Bound states of a network with six attractive vertices and two leads

The wires are AD, BD, CF, EH, IJ of length 1; AB, AC, CE, FG, FI, IK, JL, KL of length 2. Half-infinite leads start at G and H. A continuous ψ has the energy ∫ψ′² + Σαψ(vertex)², with α = −1 at F, I, J and L; α = −1/2 at D and H; α = 0 at A; α = 1 at B, C, E and K; α = 3 at G. Count the levels λ = −κ² below the continuum, and bound them.

Bounds on λ and κ are rounded outwards (lower ones down, upper ones up), and for the supersolution κ coth κℓ is rounded down and κ/sinh κℓ up. Percentages come from the printed bounds, and are rounded up.

For given vertex values, named after the vertices, the least energy is approached with ψ linear on the wires and nearly constant on the leads:

2A² + 5B²/2 + 3C² + 3D²/2 + 5E²/2 + F² + 7G²/2 + H²/2 + I² + J²/2 + 2K² − AB − AC − 2AD − 2BD − CE − 2CF − 2EH − FG − FI − 2IJ − IK − JL − KL
= (7/2)(G − F/7)² + (1/2)(H − 2E)² + (1/2)(E − C)² + (5/2)(B − A/5 − 2D/5)² + (11/10)(D − 12A/11)² + (13/22)(A − 11C/13)² + (27/13)(C − 13F/27)² + (169/378)(F − 189I/169)² + (149/338)(I − 338J/149 − 169K/149)² − (527/298)(J + 338K/527 + 149L/527)² + (2277/1054)(K − 21L/253)² + (32/253)L².

With one negative square, there is exactly one negative level.

Cutting every wire at its midpoint lowers all levels, and forcing ψ = 0 at a vertex's neighbours raises the lowest. Either way, each attractive vertex is left at the centre of a star, whose κ solves one equation.

vertex | cut star | pinned star
D | κ[2 tanh(κ/2)] = 1/2, κ ≤ 0.723 | unbound: Σ1/ℓ = 2 ≥ 1/2
F, I | κ[tanh(κ/2) + 2 tanh(κ)] = 1, κ ≤ 0.67 | unbound: Σ1/ℓ = 2 ≥ 1
H | κ[1 + tanh(κ/2)] = 1/2, κ ≤ 0.416 | unbound: Σ1/ℓ = 1 ≥ 1/2
J | κ[tanh(κ/2) + tanh(κ)] = 1, κ ≤ 0.888 | unbound: Σ1/ℓ = 3/2 ≥ 1
L | κ[2 tanh(κ)] = 1, κ ≤ 0.772 | unbound: Σ1/ℓ = 1 ≥ 1

So λ₁ ≥ −0.789. No pinned star binds, though the network does.

For given vertex values, the least energy plus κ²∫ψ² is a quadratic form. Its matrix Q has the diagonal α + κ×(leads) + Σκ coth κℓ and the off-diagonals −κ/sinh κℓ. At κ = 0.68, (κ coth κℓ, κ/sinh κℓ) is (1.149, 0.927) for ℓ = 1; (0.775, 0.374) for ℓ = 2. Rounded down and applied to (2, 1, 3, 2, 1, 9, 1, 1, 32, 50, 11, 42), Q gives

A: 2.699×2 − 0.374×(1 + 3) − 0.927×2 = 2.048
B: 2.924×1 − 0.374×2 − 0.927×2 = 0.322
C: 3.699×3 − 0.374×(2 + 1) − 0.927×9 = 1.632
D: 1.798×2 − 0.927×(2 + 1) = 0.815
E: 2.924×1 − 0.374×3 − 0.927×1 = 0.875
F: 1.699×9 − 0.927×3 − 0.374×(1 + 32) = 0.168
G: 4.455×1 − 0.374×9 = 1.089
H: 1.329×1 − 0.927×1 = 0.402
I: 1.699×32 − 0.374×(9 + 11) − 0.927×50 = 0.538
J: 0.924×50 − 0.927×32 − 0.374×42 = 0.828
K: 2.550×11 − 0.374×(32 + 42) = 0.374
L: 0.550×42 − 0.374×(50 + 11) = 0.286

Such a positive vector with no negative row (a supersolution) makes Q positive semidefinite, so λ₁ ≥ −0.4624. In general Q has one negative pivot for each level below −κ². Take the pivots from A to L.

At κ = 0.671 they are 2.68, 2.86, 3.63, 1.07, 2.88, 1.44, 4.34, 1.02, 1.58, 0.371, 2.32, 0.00082, and at 0.67 the negative one is L's −0.0049, so −0.4503 ≤ λ₁ ≤ −0.4489.

Against that upper bound, κ² of the deepest cut star overstates the binding energy by at most 76%, and the supersolution, with κ set just above the numerical ground state's, overstates it by at most 3.1%.

With R the inverse of the zero-energy form's matrix, changing one α by −1/Rᵥᵥ makes that form singular, and a level passes through zero.

vertex | α | Rᵥᵥ | the count becomes
A | 0 | 869/288 | 2 for α < −288/869 ≈ −0.331
B | 1 | 509/288 | 2 for α < 221/509 ≈ 0.434
C | 1 | 533/288 | 2 for α < 245/533 ≈ 0.460
D | −1/2 | 9/2 | 2 for α < −13/18 ≈ −0.722
E | 1 | 3.851 | 2 for α < about 0.740
F | −1 | 189/32 | 2 for α < −221/189 ≈ −1.17
G | 3 | 13/32 | 2 for α < 7/13 ≈ 0.538
H | −1/2 | 17.40 | 2 for α < about −0.557
I | −1 | 845/288 | 2 for α < about −1.34
J | −1 | 149/288 | 2 for α < −437/149 ≈ −2.93
K | 1 | 149/288 | 2 for α < −139/149 ≈ −0.933
L | −1 | 253/32 | 2 for α < −285/253 ≈ −1.13